A Jastrow factor for the transverse-field Ising model on a square

Each site has a spin ½ with Pauli matrices X, Y, Z, and a string is a product of these. Enclose the lowest eigenvalue E₀ of
  (a) H = Z₁Z₂ + Z₁Z₄ + Z₂Z₃ + Z₃Z₄ − 2X₁ − 2X₂ − 2X₃ − 2X₄
  (b) H = Z₁Z₂ + Z₁Z₄ + Z₂Z₃ + Z₃Z₄ − 4X₁ − 4X₂ − 4X₃ − 4X₄

Bounds are rounded outwards (lower ones down, upper ones up). Percentages come from the rounded numbers as printed.

(a) Call a bond broken if its ZZ term is positive, and let ψ be the product of a factor x for each broken bond. No off-diagonal element of H is positive, so the least value of Hψ/ψ is a lower bound (Barta). Flipping a spin multiplies ψ by x for each of its bonds that breaks, and by 1/x for each that heals. Divide the size of each ZZ coupling into shares for its first and second site. Then Hψ/ψ is a sum over sites of a field term, the coefficient of X times those factors, and a bond term, the shares of the broken bonds minus those of the others. Each site can be minimized separately. Take
bond | x | shares of its two sites
1–2 | 4/5 | 1/2, 1/2
1–4 | 4/5 | 1/2, 1/2
2–3 | 4/5 | 1/2, 1/2
3–4 | 4/5 | 1/2, 1/2
Each line names a site's bonds, and gives its field term plus its bond term for every pattern, in binary order with 1 for broken (00, 01, 10, 11 for two bonds):
  sites 1 (1–2, 1–4), 2 (1–2, 2–3), 3 (2–3, 3–4) and 4 (1–4, 3–4), x = (4/5, 4/5), shares (1/2, 1/2): −32/25 − 1, −2, −2, −25/8 + 1; least −57/25
So E₀ ≥ −57/25 − 57/25 − 57/25 − 57/25 = −9.12.

For an upper bound, start from the state with X₁ = X₂ = X₃ = X₄ = 1. With c = cos θ and s = sin θ, U = exp(iθG/2) has U†PU = cP + i·sPG if P anticommutes with G. Apply U in turn for
  G = Z₂Y₃, c₁ = 24/25, s₁ = −7/25
  G = Z₃Y₄, c₂ = 24/25, s₂ = −7/25
  G = Y₁Z₄, c₃ = 24/25, s₃ = −7/25
  G = Z₁Y₂, c₄ = 24/25, s₄ = −7/25
Only products of the fixed strings have nonzero means in the starting state, so ⟨Z₁Z₂⟩ = s₁s₂s₃c₄ + c₁s₄ = −113232/390625, ⟨Z₁Z₄⟩ = s₃ = −7/25, ⟨Z₂Z₃⟩ = s₁c₄ + c₁s₂s₃s₄ = −113232/390625, ⟨Z₃Z₄⟩ = s₂ = −7/25, ⟨X₁⟩ = c₃c₄ = 576/625, ⟨X₂⟩ = c₁c₄ − s₁s₂s₃s₄ = 357599/390625, ⟨X₃⟩ = c₁c₂ = 576/625, ⟨X₄⟩ = c₂c₃ = 576/625. This gives ⟨H⟩ = −113232/390625 − 7/25 − 113232/390625 − 7/25 − 2·(576/625) − 2·(357599/390625) − 2·(576/625) − 2·(576/625) ≤ −8.5002.

Hence −9.12 ≤ E₀ ≤ −8.5002, a gap of 7.3% of the trial energy's depth below the spectrum's mean (at 0). Numerically (uncertified) E₀ ≈ −8.5431, so the lower bound has 93% of the slack.

(b) Take
bond | x | shares of its two sites
1–2 | 7/8 | 1/2, 1/2
1–4 | 7/8 | 1/2, 1/2
2–3 | 7/8 | 1/2, 1/2
3–4 | 7/8 | 1/2, 1/2
The site terms are
  sites 1 (1–2, 1–4), 2 (1–2, 2–3), 3 (2–3, 3–4) and 4 (1–4, 3–4), x = (7/8, 7/8), shares (1/2, 1/2): −49/16 − 1, −4, −4, −256/49 + 1; least −207/49
So E₀ ≥ −207/49 − 207/49 − 207/49 − 207/49 = −828/49 ≥ −16.8980.

For an upper bound, take these blocks side by side (unnormalized, with Z = 1 on ↑):
  6|↑↑⟩ + 7|↑↓⟩ + 7|↓↑⟩ + 6|↓↓⟩ on sites 1 and 2, with ⟨X₁⟩ = ⟨X₂⟩ = 84/85, ⟨Z₁⟩ = ⟨Z₂⟩ = 0, ⟨Z₁Z₂⟩ = −13/85
  6|↑↑⟩ + 7|↑↓⟩ + 7|↓↑⟩ + 6|↓↓⟩ on sites 3 and 4, with ⟨X₃⟩ = ⟨X₄⟩ = 84/85, ⟨Z₃⟩ = ⟨Z₄⟩ = 0, ⟨Z₃Z₄⟩ = −13/85
A term's mean is the product of its parts' means in the blocks. This gives ⟨H⟩ = −13/85 − 13/85 − 4·(84/85) − 4·(84/85) − 4·(84/85) − 4·(84/85) = −274/17 ≤ −16.1176.

Hence −16.8980 ≤ E₀ ≤ −16.1176, a gap of 4.8% of the trial energy's depth below the spectrum's mean (at 0). Numerically E₀ ≈ −16.2558, so the lower bound has 82% of the slack.